Choosing N-representability conditions beyond P, Q and G: the valence electrons of the Sc⁻ ion

The Sc⁻ ion. We keep 4 electrons in 8 localized RHF/def2-SVP orbitals, and freeze the other 18. Filled in the mean field: 1 = s(Sc), 2 = dxy(Sc). Empty: 3 = dz²(Sc), 4 = dyz(Sc), 5 = dxz(Sc), 6 = dx²−y²(Sc), 7 = outer py(Sc), 8 = outer px(Sc). Outer orbitals lie beyond the valence shells.

H = Σ h_pq E_pq + ½ Σ (pq|rs)(E_pq E_rs − δ_qr E_ps), where E_pq = a_p†a_q + b_p†b_q, and a and b annihilate up and down electrons. Our bounds are for this finite model, defined by these rounded integrals, with h_pq = h_qp, (pq|rs) = (qp|rs) = (rs|pq) and all others zero. All energies are in millihartree.
h11 = −597, h22 = −888, h33 = −911, h44 = −911, h55 = −911, h66 = −912, h77 = −570, h88 = −570, h13 = −3
(11|11) = 169, (11|22) = 216, (11|33) = 219, (11|44) = 219, (11|55) = 219, (11|66) = 218, (11|77) = 197, (11|88) = 197, (22|22) = 493, (22|33) = 477, (22|44) = 482, (22|55) = 482, (22|66) = 500, (22|77) = 307, (22|88) = 307, (33|33) = 550, (33|44) = 523, (33|55) = 523, (33|66) = 506, (33|77) = 297, (33|88) = 297, (44|44) = 553, (44|55) = 511, (44|66) = 511, (44|77) = 304, (44|88) = 295, (55|55) = 553, (55|66) = 511, (55|77) = 295, (55|88) = 304, (66|66) = 553, (66|77) = 308, (66|88) = 308, (77|77) = 265, (77|88) = 251, (88|88) = 265
(12|12) = 6, (13|13) = 5, (14|14) = 5, (15|15) = 5, (16|16) = 5, (17|17) = 34, (18|18) = 34, (23|23) = 23, (24|24) = 19, (25|25) = 19, (26|26) = 11, (27|27) = 30, (28|28) = 30, (34|34) = 14, (35|35) = 14, (36|36) = 25, (37|37) = 8, (38|38) = 8, (45|45) = 21, (46|46) = 21, (47|47) = 12, (48|48) = 4, (56|56) = 21, (57|57) = 4, (58|58) = 12, (67|67) = 11, (68|68) = 11, (78|78) = 29
(11|13) = 1, (22|13) = −2, (33|13) = 8, (44|13) = 6, (44|16) = −3, (44|36) = 11, (55|13) = 6, (55|16) = 3, (55|36) = −11, (66|13) = −1, (77|13) = −4, (77|16) = −4, (77|36) = 5, (88|13) = −4, (88|16) = 4, (88|36) = −5
(12|23) = −5, (12|45) = 4, (12|78) = 13, (14|25) = 4, (14|34) = 2, (14|46) = −4, (15|24) = 4, (15|35) = 2, (15|56) = 4, (16|36) = −4, (17|28) = 26, (17|37) = −12, (17|67) = −9, (18|27) = 26, (18|38) = −12, (18|68) = 9, (23|45) = −11, (23|78) = −14, (24|35) = 5, (24|56) = 9, (25|34) = 5, (25|46) = −9, (27|38) = −13, (27|68) = 6, (28|37) = −13, (28|67) = −6, (34|46) = −5, (35|56) = 5, (37|67) = 5, (38|68) = −5, (45|78) = 10, (47|58) = 9, (48|57) = 3

How cheaply can we bound the energy E of the lowest singlet to within 0.2? The variational 2-RDM (two-electron reduced density matrix) lower bound, or bootstrap, is a semidefinite program. Its unknowns are the one- and two-body moments (expectation values), and it minimizes ⟨H⟩ under conditions that the true state meets. The moments that it finds, the minimizer, need not be those of any state. They can be taken real, and averaged over spin rotations and the changes of orbitals' signs that leave H unchanged. We start with the sum rules ⟨N⟩ = 4, ⟨E_pq N⟩ = 4⟨E_pq⟩ and ⟨S²⟩ = 0, and with ⟨O†O⟩ ≥ 0 for every O that removes two electrons (the P condition), adds two (Q) or moves one (G). At each step we try further conditions, going on to larger ones, up to a limit, if none gains much. We shortlist them by their results, and from that list keep the cheapest that meets the target, or else the cheapest that gains at least three quarters as much as the best.

For orbital 1, say, α1 = a1†a1, β1 = b1†b1, α1′ = 1 − α1, n1 = E11, m1 = 2 − n1, S1 is its spin, and z1, s1 and d1 project on zero, single and double occupation. A configuration lists the number of electrons in each orbital. The upper bound comes from a trial state, here the lowest singlet eigenvector, at −1489.591. Its main configurations, with their weights rounded down, are 22000000 74.5%, 20200000 11.8%, 20020000 3.2%, 20002000 3.2%, 20000200 2.6%, 11000011 2.2%. Numbers are computed in floating point unless they are called proved. Proved bounds are rounded outwards. Unproved energies and gains can be off by 1 in their last digit, as we round them so that they add up. Working uses the printed numbers, an expectation value given without working uses the unrounded moments, and a 0 may be a small number rounded.

Step 1. P, Q and G give −1494.088, which leaves a gap of 4.497. We show a few of the moments, rounded, in units of 10⁻⁴. We mostly pick ones that differ a lot from the trial state's, or that a test below depends on.
moment | meaning | trial state | minimizer
m2 | holes in dxy(Sc) | 4715 | 5959
m1n7 | holes in s(Sc) times electrons in outer py(Sc) | 435 | 1099
m1n8 | holes in s(Sc) times electrons in outer px(Sc) | 435 | 1099
n7n8 | electrons in outer py(Sc) times electrons in outer px(Sc) | 249 | 726
S3·S7 | spin correlation of dz²(Sc) and outer py(Sc) | 0 | −180
E71² | a pair from s(Sc) to outer py(Sc) | −1318 | −1987
E87² | a pair from outer py(Sc) to outer px(Sc) | 188 | 374
Against the trial state, the minimizer changes the terms of H that move no electrons by +2.65. Among the others, it saves most on moving a pair from s(Sc) to outer py(Sc) (−2.27), then a pair from s(Sc) to outer px(Sc) (−2.27), then a pair from dxy(Sc) to outer py(Sc) (−0.82).
With K = n3 + n4 + n5 + n6 + n7 + n8 electrons excited, ⟨K(K − 1)⟩/⟨K⟩ would be 1 for double excitations alone. It is 1.05 in the trial state and 1.35 in the minimizer, whose excitations come in larger bunches.

To find the numbered tests, we scan thousands of simple inequalities at the minimizer, and pick a few that it breaks, favouring short ones with a large estimated gain.

(1) An orbital that is empty or doubly occupied acts as a spin ½ (Anderson's pseudospin), which adding a pair flips. W = ¼[(n7 − 1)(n8 − 1) + (E78² + E87²)] is a product of the pseudospins of outer py(Sc) and outer px(Sc). It is ¼ or −¾ if neither is singly occupied, and otherwise 0. So W ≤ ¼(1 − s8).
⟨¼(1 − s8) − W⟩ = ⟨¼ n7 + ½ d8 − ¼ n7n8 − ½ E87²⟩ = ¼(820) + ½(188) − ¼(726) − ½(374) = −69.5, which is impossible. The trial state gives 1.1.

(2) X = β7 + β8 − α1′ takes integer values, so X(X − 1) ≥ 0.
⟨½X(X − 1)⟩ = ⟨α1′ − α1′β7 − α1′β8 + β7β8⟩ = 345 − 297 − 297 + 164 = −85, which is impossible. The trial state gives 4.

(3) X = n7 + n8 − m1, the electrons in s(Sc), outer py(Sc) and outer px(Sc) less 2, takes integer values, so X² ≥ X.
⟨X⟩ = ⟨n7 + n8 − m1⟩ = 820 + 820 − 691 = 949
⟨X²⟩ = ⟨m1 + n7 + n8 + 2 z1 + 2 d7 + 2 d8 − 2 m1n7 − 2 m1n8 + 2 n7n8⟩ = 691 + 820 + 820 + 2(294) + 2(188) + 2(188) − 2(1099) − 2(1099) + 2(726) = 727
⟨½X(X − 1)⟩ = ½(727) − ½(949) = −111, which is impossible. The trial state gives 104.

Erdahl's T1 condition is ⟨O†O + OO†⟩ ≥ 0 for any sum O of products of three annihilators. The three-body terms cancel. T2 is like T1, but for products of a creator followed by two annihilators. Three sets in braces give the orbitals for each of O's three factors. We can ask that a few orbitals have a positive reduced density matrix, with only the electron numbers and spins that the other orbitals can complete. Its higher moments are new unknowns, shared with any other condition on those orbitals. The Brillouin conditions are ⟨[H, E_pq]⟩ = 0, which holds in any eigenstate.
A condition's cost is its number of Lagrange multipliers: one for an equation or inequality, and r(r + 1)/2 for each spin block with r rows, which makes 6304 for P, Q and G. Its least eigenvalue is that of its matrix at the current minimizer, in the moments' units, with a row for each distinct product of operators. Its gain is the rise in the bound when we add it and solve again. A density matrix has a row for each allowed state. Higher moments are chosen to make the least eigenvalue as large as possible, even where kept conditions share them.
To search for good orbitals for a type of condition, we estimate the gains of many choices, solve with up to three of the most promising, and list the best. Other candidates may just take the orbitals of a numbered test. In all we solve with 9 conditions, and list 8.
condition | cost | least eigenvalue | gain
(2) alone | 1 | – | 0.693
(1) alone | 1 | – | 0.229
T1 on {1}{7,8}{7,8} | 11 | −203 | 1.471
Brillouin conditions | 28 | – | 0.000
(1) for every choice of orbitals | 56 | – | 0.489
density matrix of {1,7,8} | 91 | −24 | 1.936
density matrices of {1,7,8}, {5,7,8} and {6,7,8} | 273 | −24 | 2.050
T2 on {1,7,8}†{7,8}{1,7,8} | 345 | −98 | 0.417
Nothing comes from the Brillouin conditions, since P, Q and G are the same in any orbitals, so that no rotation of the minimizer can lower its energy. We keep the density matrix of {1,7,8}, and the gap falls to 2.561.

Step 2.
moment | meaning | trial state | minimizer
d7 | outer py(Sc) doubly occupied | 100 | 138
m2 | holes in dxy(Sc) | 4715 | 5393
S2·S3 | spin correlation of dxy(Sc) and dz²(Sc) | 0 | −146
S5·S7 | spin correlation of dxz(Sc) and outer py(Sc) | 0 | −58
E71² | a pair from s(Sc) to outer py(Sc) | −1318 | −1558
⟨K(K − 1)⟩/⟨K⟩ is 1.22, against 1.05 in the trial state.

(4) W = 8 S7·S8 + 3 S5·S7 vanishes unless outer py(Sc) has an unpaired electron. If only orbital 8 has one too, W ≥ −6, and if only 5 has, W ≥ −9/4. If both have, W is 11/4 in the quartet and −25/4 or ¾ in the doublets. So W ≥ −(25/4) s7.
⟨(25/4) s7 + 8 S7·S8 + 3 S5·S7⟩ = (25/4)(240) + 8(−177) + 3(−58) = −90, which is impossible. The trial state gives 61. Mixing in 90/151 ≈ 60% of the trial state would repair it, so alone it can close at most that much of the gap.

(5) This tests the spins and occupations of dxz(Sc), outer py(Sc) and outer px(Sc) with the T2 operators u = b7†a7a8, v = b4†a4a8 and w = b5†a5a8, writing (u,v) for ⟨u†v + vu†⟩.
(u,u) = ⟨α7β7′α8 + α7′β7α8′⟩ = ⟨β7 − α7β7 + α7α8 − β7α8⟩ = 258 − 138 + 13 − 131 = 2
(v,v) = ⟨α4β4′α8 + α4′β4α8′⟩ = ⟨β4 − α4β4 + α4α8 − β4α8⟩ = 444 − 328 + 0 − 38 = 78
(w,w) = ⟨α5β5′α8 + α5′β5α8′⟩ = ⟨β5 − α5β5 + α5α8 − β5α8⟩ = 444 − 328 + 64 − 32 = 148
(u,v) = ⟨−a4†b7†b4a7⟩ = 32
(u,w) = ⟨−a5†b7†b5a7⟩ = −38
(v,w) = ⟨−a4†b5†b4a5⟩ = −44
For O = 6u − v + w, (O,O) = 36(2) + 78 + 148 − 12(32) + 12(−38) − 2(−44) = −454, which is impossible. The trial state gives 22.3.

T2′ extends T2 by letting each of its two squares add its own single annihilators, on any of the same orbitals, to O. Braces limit O to some orbitals.
We solve with 14 conditions, and list 11.
condition | cost | least eigenvalue | gain
(4) alone | 1 | – | 0.013
(5) with any coefficients | 6 | −13 | 0.032
Brillouin conditions | 28 | – | 0.001
density matrix of {5,7,8} | 91 | −3.1 | 0.114
T2 on {7,8}†{4,5}{7,8} | 172 | −39 | 0.117
T2 on {4,5,7}†{8}{4,5,7} | 216 | −13 | 0.032
density matrices of {1,7,8}, {5,7,8} and {6,7,8} | 273 | −3.1 | 0.114
density matrices of {1,4,7}, {4,7,8} and {5,7,8} | 273 | −3.8 | 0.353
density matrix of {1,2,7,8} | 507 | −7.3 | 1.214
T2′ on {4,7,8} | 606 | −14 | 0.047
T1 on {1,7,8}{6,7,8}{1,3,6,8} | 650 | −7.2 | 0.042
The last addition has cut the gain of the density matrices of {1,7,8}, {5,7,8} and {6,7,8} from 2.050 to 0.114. We keep the density matrix of {1,2,7,8}, and the gap falls to 1.347.

Step 3.
moment | meaning | trial state | minimizer
m2 | holes in dxy(Sc) | 4715 | 5966
n3 | electrons in dz²(Sc) | 2405 | 3078
S2·S3 | spin correlation of dxy(Sc) and dz²(Sc) | 0 | −482
E31 | an electron from s(Sc) to dz²(Sc) | −160 | −216
E71² | a pair from s(Sc) to outer py(Sc) | −1318 | −1510

We solve with 13 conditions, and list 9.
condition | cost | least eigenvalue | gain
Brillouin conditions | 28 | – | 0.000
T2 on {7,8}†{4,5}{7,8} | 172 | −8.8 | 0.030
density matrices of {1,4,7}, {4,7,8} and {5,7,8} | 273 | −1.4 | 0.072
density matrices of {1,2,3}, {3,7,8}, {4,7,8} and {5,7,8} | 364 | −3.5 | 0.360
density matrix of {1,6,7,8} | 507 | −0.60 | 0.199
T1 on {1,7,8}{1,3,7,8}{1,6,7,8} | 583 | −2.7 | 0.010
T1 on {1,3,7,8}{1,3,7,8}{3,6,7,8} | 721 | −2.7 | 0.011
T2 on {1,2,3}†{7,8}{1,2,3} | 837 | −32 | 0.072
T1 on {1,3,6,7,8} | 875 | −2.7 | 0.011
We keep the density matrices of {1,2,3}, {3,7,8}, {4,7,8} and {5,7,8}, and the gap falls to 0.987.

Step 4.
moment | meaning | trial state | minimizer
m2 | holes in dxy(Sc) | 4715 | 5557
n3 | electrons in dz²(Sc) | 2405 | 2747
S2·S3 | spin correlation of dxy(Sc) and dz²(Sc) | 0 | −220
E71² | a pair from s(Sc) to outer py(Sc) | −1318 | −1430
E81² | a pair from s(Sc) to outer px(Sc) | −1318 | −1430
Against the trial state, the minimizer changes the terms of H that move no electrons by +1.05. Among the others, it saves most on moving a pair from s(Sc) to outer py(Sc) (−0.38), then a pair from s(Sc) to outer px(Sc) (−0.38), then an electron from s(Sc) to dz²(Sc) (−0.36).

Doublet or quartet limits O to that spin.
We solve with 21 conditions, and list 12. From a long list like this one we also drop some at random, but never the best of all.
condition | cost | least eigenvalue | gain
T2′ on {1,2} | 81 | 28 | 0.000
T1 on {1,6,7,8} | 220 | −0.32 | 0.000
density matrix of {1,6,7,8} | 507 | −0.62 | 0.133
T1 on {1,3,7,8}{1,3,7,8}{3,6,7,8} | 721 | −0.94 | 0.000
density matrices of {1,2,4,5} and {1,6,7,8} | 1014 | −0.86 | 0.266
T1 on {1,2,3,7,8}{1,2,3,7,8}{2,3,6,7,8} | 2355 | −0.96 | 0.001
T2 on {1,2,3,4,5}†{7,8}{1,2,4,5} | 4060 | −15 | 0.050
T2 on {1,2,3,4,5}†{7,8}{1,2,3,4,5} | 6325 | −24 | 0.101
T2′ on {1,2,3,7,8} | 10455 | −20 | 0.092
all of T1 | 15792 | −1.1 | 0.001
T2 on {1,2,3,4,5,7}†{2,7,8}{1,3,4,5,7,8} | 22623 | −26 | 0.107
quartet T2 | 25200 | −27 | 0.133
We keep the density matrices of {1,2,4,5} and {1,6,7,8}, and the gap falls to 0.721.

Step 5.
moment | meaning | trial state | minimizer
m2 | holes in dxy(Sc) | 4715 | 5258
n3 | electrons in dz²(Sc) | 2405 | 2697
S2·S3 | spin correlation of dxy(Sc) and dz²(Sc) | 0 | −126
E71² | a pair from s(Sc) to outer py(Sc) | −1318 | −1407
E81² | a pair from s(Sc) to outer px(Sc) | −1318 | −1407

condition | cost | least eigenvalue | gain
T2 on {1,2,3,6,7,8}†{1,7,8}{2,3,6,7,8} | 14874 | −30 | 0.137
all of T1 | 15792 | 2.5 | 0.000
quartet T2 | 25200 | −31 | 0.131
We keep T2 on {1,2,3,6,7,8}†{1,7,8}{2,3,6,7,8}, and the gap falls to 0.584.

Step 6.
moment | meaning | trial state | minimizer
m2 | holes in dxy(Sc) | 4715 | 5211
n3 | electrons in dz²(Sc) | 2405 | 2615
S2·S3 | spin correlation of dxy(Sc) and dz²(Sc) | 0 | −67
E63² | a pair from dz²(Sc) to dx²−y²(Sc) | −1140 | −1253
E71² | a pair from s(Sc) to outer py(Sc) | −1318 | −1380

We solve with 6 conditions, and list 5.
condition | cost | least eigenvalue | gain
Brillouin conditions | 28 | – | 0.002
density matrices of {1,2,6}, {1,3,4}, {1,3,5} and {1,3,6} | 364 | −0.53 | 0.059
density matrix of {1,2,3,4} | 507 | −0.62 | 0.054
quartet T2 | 25200 | −0.47 | 0.003
T2 on {1,2,3,4,5,7,8}†{1,4,5,7,8}{1,2,3,4,5,7,8} | 59640 | −4.7 | 0.018
We keep the density matrices of {1,2,6}, {1,3,4}, {1,3,5} and {1,3,6}, and the gap falls to 0.525.

In one more step we solve with 3 conditions, but the one that we would keep narrows the gap by only 8%. We stop without it.

These six additions cost 17214, and fall short of the target. Leaving out each addition in turn would lose 0.000, 0.529, 0.173, 0.355, 0.141 and 0.059. For comparison, P, Q and G would leave 2.504 with all of T1 at a cost of 15792, or 0.779 with all of T2′ at a cost of 164856.

For the conditions that we kept, the Lagrange multipliers write H as a constant plus terms with nonnegative expectation values (a sum-of-squares certificate, too long to print). Rounding them and the trial state, checking in exact arithmetic and rounding the result outwards proves −1490.117 ≤ E ≤ −1489.591.
Evaluating the certificate in the trial state shows where the remaining gap is, rounded so as to add up: 0.130 in P, 0.012 in Q, 0.077 in G, 0.083 in the density matrix of {1,2,7,8}, 0.056 in the density matrices of {1,2,3}, {3,7,8}, {4,7,8} and {5,7,8}, 0.088 in the density matrices of {1,2,4,5} and {1,6,7,8}, 0.048 in T2 on {1,2,3,6,7,8}†{1,7,8}{2,3,6,7,8} and 0.031 in the density matrices of {1,2,6}, {1,3,4}, {1,3,5} and {1,3,6}. The other condition has under 0.001.